Twelve spin-polarized electrons on Haldane's sphere at 2l = 15 with V₁, V₃ and V₅ repulsion

N = 12 spin-polarized electrons share the 16 orbitals of one Landau level on a sphere, a finite shell with l = 15/2. That is the value 2l = (5/4) N of the conjugate Laughlin ν = 4/5 state. With n_m the number of pairs of angular momentum 2l − m (m odd), and Haldane's pseudopotentials V_m as coefficients,
H = n₁ + 0.5 n₃ + 0.25 n₅.
Bound the ground-state energy E.

After allowing for any numerical error, bounds are rounded outwards (lower ones down, upper ones up), and the certificate's constant down. Gaps come from the printed numbers.

The 8 numbers n_m ≥ 0 sum to 66. Spread evenly over the pair states they give 25.713, the mean energy of all 1,820 states. The occupations 1110001111111110 of the L_z orbitals give E ≤ 24.596. An unrestricted determinant (90 ms) gives E ≤ 24.334. The best vector in 86 occupation states (30 ms) gives E ≤ 24.043. Gaps to the best upper bound are given as shares of the 1.670 gained below that mean.

Minimizing ⟨H⟩ over mean n_m, under conditions that every state obeys, bounds E from below. The rank-k density multipole has the square G_k = 12 + 2 Σ R_k(m) n_m ≥ 0, where the 6j symbol in R_k(m) = 16(−1)^m{15/2 15/2 15−m; 15/2 15/2 k} makes it a polynomial in x = (15 − m)(16 − m)/127.5 − 1: R₁ = x, R₂ = (255 x² + 2 x − 85)/168. The four holes form h_m = n_m − (1/2) w_m ≥ 0 pairs in a channel of w_m states, so n₁ ≥ 29/2, n₃ ≥ 25/2, n₅ ≥ 21/2 and so on.
With G₁ alone, the minimum 17.250 has n₃ = 34.5 and n₇ = 31.5, where R₁ ≈ 0.224, −0.435 and G₁ = 0. Dually, with rounded multipliers, every V_m ≥ 0.3303 + 0.7589 R₁, and Σ R_k n_m ≥ −6, so E ≥ 66·0.3303 − 6·0.7589 ≥ 17.246.
With G₁ and G₂ alone, the minimum 21.434 has n₁ = 493/23, n₇ ≈ 43.73 and n₁₅ = 5/6, where R₂ ≈ 0.137, −0.224, 1.000 and G₁ = G₂ = 0. Dually, again with rounded multipliers, every V_m ≥ 0.4311 + 0.8007 R₁ + 0.3696 R₂, so E ≥ 66·0.4311 − 6·1.1703 ≥ 21.430.
With G₁, …, G₄ alone, the minimum 22.029 has n₁ ≈ 15.81, n₃ ≈ 12.44, n₇ ≈ 33.18 and n₁₅ ≈ 4.57, where R₄ ≈ −0.470, 0.162, −0.156, 1.000 and G₁ = G₂ = G₄ = 0.
With G₁, …, G₅ alone, the minimum 22.510 has n₁ ≈ 13.52, n₃ ≈ 17.98, n₇ ≈ 26.27, n₁₁ ≈ 4.64 and n₁₃ ≈ 3.59, where R₅ ≈ −0.443, 0.375, −0.267, 0.348, −0.373 and G₁ = G₂ = G₄ = G₅ = 0.
Each row gives the bound, and the multipole that its minimum violates most, both from unrounded n_m.
conditions | E ≥ | gap | worst multipole | time
G_k, k ≤ 1 | 17.250 | 407% | G₈ = −34 | <1 ms
G_k, k ≤ 2 | 21.434 | 156% | G₅ = −32 | <1 ms
G_k, k ≤ 3 | 21.434 | 156% | G₅ = −32 | <1 ms
G_k, k ≤ 4 | 22.029 | 121% | G₅ = −20 | <1 ms
G_k, k ≤ 5 | 22.510 | 92% | G₈ = −23 | <1 ms
G_k, k ≤ 6 | 22.510 | 92% | G₈ = −23 | <1 ms
G_k, k ≤ 8 | 23.351 | 41% | G₁₃ = −4.4 | 2 ms
G_k, k ≤ 10 | 23.351 | 41% | G₁₃ = −4.4 | 2 ms
G_k, k ≤ 12 | 23.369 | 40% | G₁₃ = −4.1 | 2 ms
G_k, k ≤ 15 | 23.556 | 29% | all ≥ 0 | 2 ms
all G_k, holes | 23.839 | 12% | all ≥ 0 | 3 ms

A rounded certificate for the full linear program subtracts
0.3795 G₁ + 0.1786 h₁ + 0.0238 h₅ + 0.1786 h₉ + 0.3095 h₁₁ + 0.3929 h₁₃ + 0.4286 h₁₅
from H, leaving the constant 2.03580 and pair energies ≥ 0.33028. So E ≥ 66·0.33028 + 2.03580 ≥ 23.834. The best trial state's excess of 0.209 over that sits, by unrounded values, in h₉ (63%), h₅ (18%), h₁₁ (9%) and h₁₅ (6%), with the other 4% in smaller terms. The unrounded certificate, which isn't printed, proves the stronger 23.839.

For cubic O, O†O + OO† has no three-body part, so it constrains the n_m too. Its positivity for O = a†a†a† (T1: 18 blocks up to 3×3, 40 ms) leaves the bound as it is. Adding O = a†a†a (T2: 22 blocks up to 8×8, 90 ms) gives 23.999 (gap 2.6%). In all, 23.999 ≤ E ≤ 24.043, with the lower bound from the run with T2, whose own certificate isn't printed.

The mean n_m at each optimum, and the structure factor from all the unrounded n_m (uncertified):
m | x | spread evenly | linear program | + T1, T2 | best trial
1 | 0.65 | 15.95 | 14.50 | 14.50 | 14.50
3 | 0.22 | 13.75 | 13.43 | 13.20 | 13.05
5 | −0.14 | 11.55 | 10.50 | 11.59 | 12.07
7 | −0.44 | 9.35 | 13.57 | 12.00 | 11.55
9 | −0.67 | 7.15 | 6.50 | 7.17 | 7.24
11 | −0.84 | 4.95 | 4.50 | 4.50 | 4.56
13 | −0.95 | 2.75 | 2.50 | 2.50 | 2.51
15 | −1.00 | 0.55 | 0.50 | 0.53 | 0.53
G_k/12 for k = 1, …, 12, linear program: 0, 0.08, 0.67, 0.23, 0.17, 0.62, 0.34, 0.002, 0.36, 0.57, 0.24, 0.02.
+ T1, T2: 0.00, 0.09, 0.62, 0.28, 0.21, 0.49, 0.32, 0.20, 0.34, 0.41, 0.24, 0.11.
Best trial: 0.00, 0.09, 0.61, 0.31, 0.21, 0.44, 0.34, 0.26, 0.33, 0.36, 0.22, 0.12.

With the same H and other fluxes:
2l | E ≥ | E ≤
13 | 28.392 | 28.393
14 | 25.949 | 25.951
15 | 23.999 | 24.043
16 | 22.291 | 22.570
The cusp E(14) + E(16) − 2E(15) lies between 0.154 and 0.523, so it is positive.